Magnetization steps of spins 1 on an elongated pentagonal bipyramid

All 12 sites have spin s = 1. H = Σ J Sᵢ·Sⱼ over 25 bonds:
J = 1 on the path 1–2–…–5, the path 6–7–…–10, 1–5, 1–6, 1–11, 2–7, 2–11, 3–8, 3–11, 4–9, 4–11, 5–10, 5–11, 6–10, 6–12, 7–12, 8–12, 9–12, 10–12
Bound the lowest energy E(S) of each total spin. With M the total Sᶻ, which M are provably the ground state's in H − hM?

Bounds on E(S) are rounded outwards (lower ones down, upper ones up), and the largest ε is rounded up. Gaps, steps and percentages come from the printed numbers.

The polarized state has E(12) = 25×1 = 25. A magnon Σ uᵢS⁻ᵢ lowers this by ε if εuᵢ = Σⱼ J sⱼ(uᵢ − uⱼ). Here Σⱼ J sⱼ is 4 on {1…10} and 5 on {11,12}, which leads to ε(ε − 6)(ε² − 8ε + 10)(ε² − 7ε + 11)²(ε² − 11ε + 29)² = 0. The largest ε is the top root of ε² − 11ε + 29, just under 6.6181 (2-fold). With each spin split into 2s spins 1/2, magnons are bosons whose hard cores and SᶻSᶻ repulsion (J > 0) only raise the energy, so E(12 − k) ≥ 25 − 6.6181k, and ε is the saturation field.

For S = 2, split H − 2.5M into solvable pieces and their symmetry images, whose minima add up to a lower bound. S(A) sums the spins on the sites A, and a ⊗ b → c gives the sizes of two spins and of their sum. M′ is a piece's own M:
  0.25 S(1,2,11)² − 0.5M′ is least at spin 0: 0.25×0 − 0.5×0 = 0 [10 images]
  0.5 S(1,7)·S(2,6) − 0.75M′ is least at 2 ⊗ 2 → 1: 0.5×(−5) − 0.75×1 = −3.25; likewise S(1,10)·S(5,6), S(2,8)·S(3,7), S(3,9)·S(4,8) and S(4,10)·S(5,9)
Bonds in several pieces get their full J: 2×0.5 = 1 on 1–2, 1–6, 1–11 (and bonds equivalent by symmetry). The pieces' fields total 2×0.75 + 2×0.5 = 2.5 on 1…10; 5×0.5 = 2.5 on 11, 12. Subtract the squares' s(s+1) terms, 15. The sum is −5×3.25 − 15 = −31.25, so at M = S, E(S) ≥ −31.25 + 2.5S.

A moment bound minimizes ⟨H⟩ requiring only ⟨O†O⟩ ≥ 0 for spin polynomials O of a given degree (at degree 3, scalars and vectors on connected sites), and that S² acts as S(S+1) in the moments used. From degree 2 it also uses two facts about a sector's lowest state: ⟨[H, Sᵢ·Sⱼ×Sₖ]⟩ = 0, and ⟨[O, [H, O]]⟩ ≥ 0 for O = Σ c Sᵢ·Sⱼ. At S = 2 the sizes are 8 (<0.1 s), 155 (0.1 s) and 1166 (2 s) moments. Certified bounds on E(S), with the pieces retuned for each S:
S | multiplets | magnons ≥ | pieces ≥ | degree 1 ≥ | degree 2 ≥ | degree 3 ≥ | trial ≤
11 | 11 | 18.381 | 17.619 | 7.137 | 17.985 | 18.367 | 18.382
10 | 66 | 11.763 | 10.238 | 1.123 | 11.552 | 11.921 | 12.206
9 | 274 | 5.145 | 3.333 | −4.344 | 5.694 | 6.108 | 6.480
8 | 869 | −1.473 | −2.500 | −9.264 | 0.413 | 0.857 | 1.377
7 | 2211 | −8.091 | −7.500 | −13.637 | −4.288 | −3.846 | −3.307
6 | 4642 | −14.709 | −12.500 | −17.464 | −8.406 | −7.992 | −7.299
5 | 8162 | −21.327 | −17.500 | −20.744 | −11.939 | −11.563 | −10.829
4 | 12,078 | −27.945 | −20.834 | −23.478 | −14.883 | −14.536 | −13.852
3 | 14,938 | −34.563 | −23.750 | −25.665 | −17.237 | −16.890 | −16.292
2 | 15,026 | −41.181 | −26.250 | −27.305 | −19.001 | −18.623 | −18.226
1 | 11,298 | −47.800 | −28.334 | −28.398 | −20.168 | −19.744 | −19.368
0 | 4213 | −54.418 | −30.000 | −28.945 | −20.730 | −20.227 | −19.941

Relative to the spectrum's width, about 25 + 19.941 = 44.941, the worst gaps to the trial energies are 77% for magnons (at S = 0), 22% for pieces (at S = 0), 25% for degree 1 (at S = 11), 2.5% for degree 2 (at S = 5) and 1.6% for degree 3 (at S = 5).

M = S is lowest wherever its trial energy − hS is below the lower bound − hS′ of every other spin S′. That proves these steps below saturation:
  M = 0 between h = 0 and −19.744 + 19.941 = 0.197
  M = 10 between h = 12.206 − 6.108 = 6.098 and 18.381 − 12.206 = 6.175
  M = 11 between h = 18.382 − 11.921 = 6.461 and 25 − 18.382 = 6.618
The widest of these, at M = 0, spans 3.0% of the saturation field. The table leaves M = 1, 2, 3, 4, 5, 6, 7, 8 and 9 undecided.